The one-dimensional soft-Coulomb model of [Li–H–He]²⁺

Four electrons on a continuous line repel by w(r) = 1/√(r² + 1), in atomic units. Fixed nuclei of charges 3, 1 and 2 at x = −3.25, −0.75 and 3.25 attract each with v(x) = −3/√((x + 3.25)² + 1) − 1/√((x + 0.75)² + 1) − 2/√((x − 3.25)² + 1). E is the lowest triplet, and E′ the second triplet. Nuclear repulsion is not included.

Bounds, including those on v and orbital energies, are rounded outwards (lower ones down, upper ones up). Gaps come from the printed numbers.

Cutting the line at ±14 with Neumann conditions can only lower E, and v ≥ −0.469 outside. With one, two, three or four electrons out there, their repulsion dropped and the rest bounded as below, the energy is at least −7.254 − 0.469 = −7.723, −5.377 − 2 × 0.469 = −6.315, −3.062 − 3 × 0.469 = −4.469 or −4 × 0.469 = −1.876. So a lower bound for |x| < 14 holds on the whole line, up to −7.723.

At the nuclei, v(−3.25) = −3 − 1/√7.25 − 2/√43.25 = −3.676, v(−0.75) = −3/√7.25 − 1 − 2/√17 = −2.599 and v(3.25) = −3/√43.25 − 1/√17 − 2 = −2.699. Inside the cuts, orbitals 1 to 6 have energies of at least −3.062, −2.324, −2.211, −1.833, −1.514, −1.232. Dropping w gives E ≥ −2 × 3.062 − 2.324 − 2.211 = −10.659.

A preliminary trial state gives E ≤ −8.39. Bazley's inequality w ≥ P[P(w + c)⁻¹P]⁻¹P − c holds for any projection P and shift c > 0. If P keeps the orbital products with energy under the cutoff −8.39 + 6c, all others stay at or above −8.39, and a finite matrix gives the bound. Projected singly, the pairs in the orbitals (1,1,2,3), even or odd under exchange, would trade means for harmonic means:
pair | number | ⟨w⟩ | 1/⟨1/(w + 0.02)⟩ − 0.02
(1,1) even | 1 | 0.774 | 0.714
(1,2) odd | 1.5 | 0.501 − 0.069 ≈ 0.432 | 0.364
(1,2) even | 0.5 | 0.501 + 0.069 ≈ 0.570 | 0.434
(1,3) odd | 1.5 | 0.226 − 0.013 ≈ 0.213 | 0.180
(1,3) even | 0.5 | 0.226 + 0.013 ≈ 0.239 | 0.183
(2,3) odd | 1 | 0.321 − 0.082 ≈ 0.239 | 0.210
First order is about −10.659 + 0.774 + 1.5 × 0.432 + 0.5 × 0.570 + 1.5 × 0.213 + 0.5 × 0.239 + 0.239 ≈ −8.274. The cutoff −8.27 keeps 86 triplets and gives −8.421. The best trial state's main configurations in the first eight orbitals have these uncertified weights.
orbitals | energy | in that matrix's lowest state | in the best trial state
(1,1,2,3) | −2 × 3.062 − 2.324 − 2.211 = −10.659 | 0.8401 | 0.8330
(1,1,2,4) | −2 × 3.062 − 2.324 − 1.833 = −10.281 | 0.0522 | 0.0525
(1,1,3,4) | −2 × 3.062 − 2.211 − 1.833 = −10.168 | 0.0440 | 0.0458
(1,2,3,4) | −3.062 − 2.324 − 2.211 − 1.833 = −9.430 | 0.0185 | 0.0197
(1,1,2,5) | −2 × 3.062 − 2.324 − 1.514 = −9.962 | 0.0189 | 0.0190
(1,1,3,5) | −2 × 3.062 − 2.211 − 1.514 = −9.849 | 0.0067 | 0.0073
(1,1,3,6) | −2 × 3.062 − 2.211 − 1.232 = −9.567 | 0.0047 | 0.0053
all others | – | 0.0149 | 0.0174

Rayleigh–Ritz with walls at ±14 gives upper bounds, and gaps are relative to w's effect, 2.26.
c | cutoff | Neumann states | lower | upper | gap | time
0.02 | −8.27 | 86 | −8.421 | −8.395 | 1.2% | 90 ms
0.15 | −7.49 | 250 | −8.408 | −8.397 | 0.49% | 0.14 s
0.3 | −6.59 | 676 | −8.4028 | −8.3982 | 0.20% | 0.38 s
So −8.4028 ≤ E ≤ −8.3982. The trial state has ⟨Σw⟩ ≈ 2.14 and largest natural occupations 1.991, 0.999, 0.999, 0.008, with 1.9794, 0.9854 and 1.0352 electrons nearest to x = −3.25, −0.75 and 3.25.

The same method encloses the other state.
state | bound without w (inside the cuts) | main orbitals and weight | lower | upper | minus E
second triplet | −10.281 | (1,1,3,4), 58% | −8.0236 | −8.0186 | [0.3746, 0.3842]

Moving the three nuclei gives:
spacings | nuclear repulsion | that plus E | E′ − E
1.5, 3 | 3w(1.5) + 2w(3) + 6w(4.5) = 3.5981 | [−5.6510, −5.6459] | [0.3869, 0.4009]
2, 3.5 | 3w(2) + 2w(3.5) + 6w(5.5) = 2.9644 | [−5.8140, −5.8092] | [0.3803, 0.3934]
2.5, 4 | 3w(2.5) + 2w(4) + 6w(6.5) = 2.51159 | [−5.8913, −5.8866] | [0.3746, 0.3842]
3, 4.5 | 3w(3) + 2w(4.5) + 6w(7.5) = 2.1755 | [−5.9330, −5.9255] | [0.3603, 0.3766]
4, 5.5 | 3w(4) + 2w(5.5) + 6w(9.5) = 1.7135 | [−5.9677, −5.9596] | [0.3351, 0.3561]
The total falls at each step outwards.